Effective mass along ∇z from the ground state's density, in an orthorhombic lattice with space group Pmna

In the infinite continuum, H = −∇² + (∇²√ρ)/√ρ has ground state √ρ, where

ρ = 1 + 0.3 C₁ + 0.35 C₂ + 0.7 C₃
C₁ = cos y
C₂ = cos x cos z
C₃ = sin y sin z

The coordinates are the phases of the reciprocal basis vectors, in which ∇² = ∂x² + 1.5∂y² + 2∂z². For small k along ∇z the lowest band is φ|k|². Bound φ = m/m*, which is also a mean-field condensate's superfluid fraction at this density.

Bounds are rounded outwards (lower ones down, upper ones up). Percentages come from the printed numbers.

For periodic u, the state √ρ exp(iκ(z + u)) has energy κ²J, where J = ⟨ρ|∇(z + u)|²⟩ is a mean over the cell. The best u is exact to order κ², so φ = min J/2. Subdividing the cell proves 0.14 ≤ ρ ≤ 1.86, so φ ≥ 0.14. By Cauchy–Schwarz, any conserved current also gives a lower bound. A uniform one gives φ ≥ 1/⟨1/ρ⟩ ≥ 0.74, and straight streamlines (Leggett) the mean of each line's harmonic mean, φ ≥ 0.81. At fixed z, ρ averages to 1, so no u(z) improves on φ ≤ 1.

Any u has a residual r = ∇·ρ∇(z + u), and correcting it would lower J by exactly ⟨r (−∇·ρ∇)⁻¹ r⟩. Replacing ρ there by its extremes puts the minimum between J − R/0.14 and J − R/1.86, where R = ⟨r (−∇²)⁻¹ r⟩. These nine waves are needed, with −∇²f = tf:

wave | t | mean square
f₁ = cos x sin z | 3 | 1/4
f₂ = sin y cos z | 3.5 | 1/4
f₃ = cos x sin y | 2.5 | 1/4
f₄ = cos x cos y sin z | 4.5 | 1/8
f₅ = sin 2y cos z | 8 | 1/4
f₆ = sin 2z | 8 | 1/2
f₇ = cos x sin y cos 2z | 10.5 | 1/8
f₈ = cos 2x sin 2z | 12 | 1/4
f₉ = cos 2y sin 2z | 14 | 1/4

∇z·∇C₁ = 0, ∇z·∇C₂ = −2 f₁ and ∇z·∇C₃ = 2 f₂. So u = 0 has r = −0.7 f₁ + 1.4 f₂ and R = 0.7²×(1/4)/3 + 1.4²×(1/4)/3.5 ≈ 0.1808, giving 0.35 ≤ φ ≤ 0.96, which gains nothing from below. Next vary u in f₁ and f₂.

−∇·(C₁∇f₁) = 3 f₄
−∇·(C₂∇f₁) = f₆ + (3/2) f₈
−∇·(C₃∇f₁) = (1/2) f₃ − (5/2) f₇
−∇·(C₁∇f₂) = (5/2) f₅
−∇·(C₂∇f₂) = (3/4) f₃ + (11/4) f₇
−∇·(C₃∇f₂) = f₆ − (7/4) f₉

With coefficients c₁ and c₂, J = 2 + 0.35 c₁ − 0.7 c₂ + 0.75 c₁² + 0.875 c₂². Near its minimum, u = −0.23 f₁ + 0.4 f₂ has J ≈ 1.8192 and
r = −0.01 f₁ − 0.0245 f₃ + 0.207 f₄ − 0.3 f₅ − 0.1995 f₆ − 0.7875 f₇ + 0.12075 f₈ + 0.49 f₉.
Then R ≈ 0.0185 (its largest parts being 40% from f₇, 23% from f₉ and 15% from f₅), so 0.843 ≤ φ ≤ 0.905. The best u has the symmetry of ∇z·∇ρ, and all such waves up to a cutoff give:

symmetrized waves in u | J/2 ≤ | φ ≥ | φ ≤ | width/(1 − φ) | time
3 with t ≤ 3.5 | 0.910 | 0.843 | 0.905 | 60% | 0.9 ms
8 with t ≤ 8 | 0.907 | 0.857 | 0.903 | 45% | 5 ms
18 with t ≤ 14 | 0.900 | 0.888 | 0.899 | 11% | 1 ms
40 with t ≤ 24.5 | 0.8978 | 0.8935 | 0.8975 | 3.9% | 2 ms
90 with t ≤ 42 | 0.89693 | 0.89635 | 0.89689 | 0.52% | 7 ms
199 with t ≤ 72.5 | 0.896809 | 0.896726 | 0.896803 | 0.075% | 8 ms
440 with t ≤ 123.5 | 0.8967898 | 0.8967832 | 0.8967893 | 0.0059% | 32 ms
627 with t ≤ 156.5 | 0.8967886 | 0.8967870 | 0.8967885 | 0.0015% | 54 ms

So 1.1150901 ≤ m*/m ≤ 1.1150920. Second order in ρ − 1 gives 1 − 0.1808/2, which is provably too high, by about 12% of 1 − φ. Along ∇x, φ lies in [0.988, 0.989], so that direction is lighter. Along ∇y, φ lies in [0.888, 0.889], so that direction is heavier.

Changing the modulation gives:

ρ | second order | certified φ
1 + 0.15 C₁ + 0.175 C₂ + 0.35 C₃ | 0.977 | [0.976, 0.977]
1 + 0.35 C₂ + 0.7 C₃ | 0.910 | [0.900, 0.901]
1 + 0.3 C₁ + 0.7 C₃ | 0.930 | [0.922, 0.923]
1 + 0.3 C₁ + 0.35 C₂ | 0.980 | [0.978, 0.979]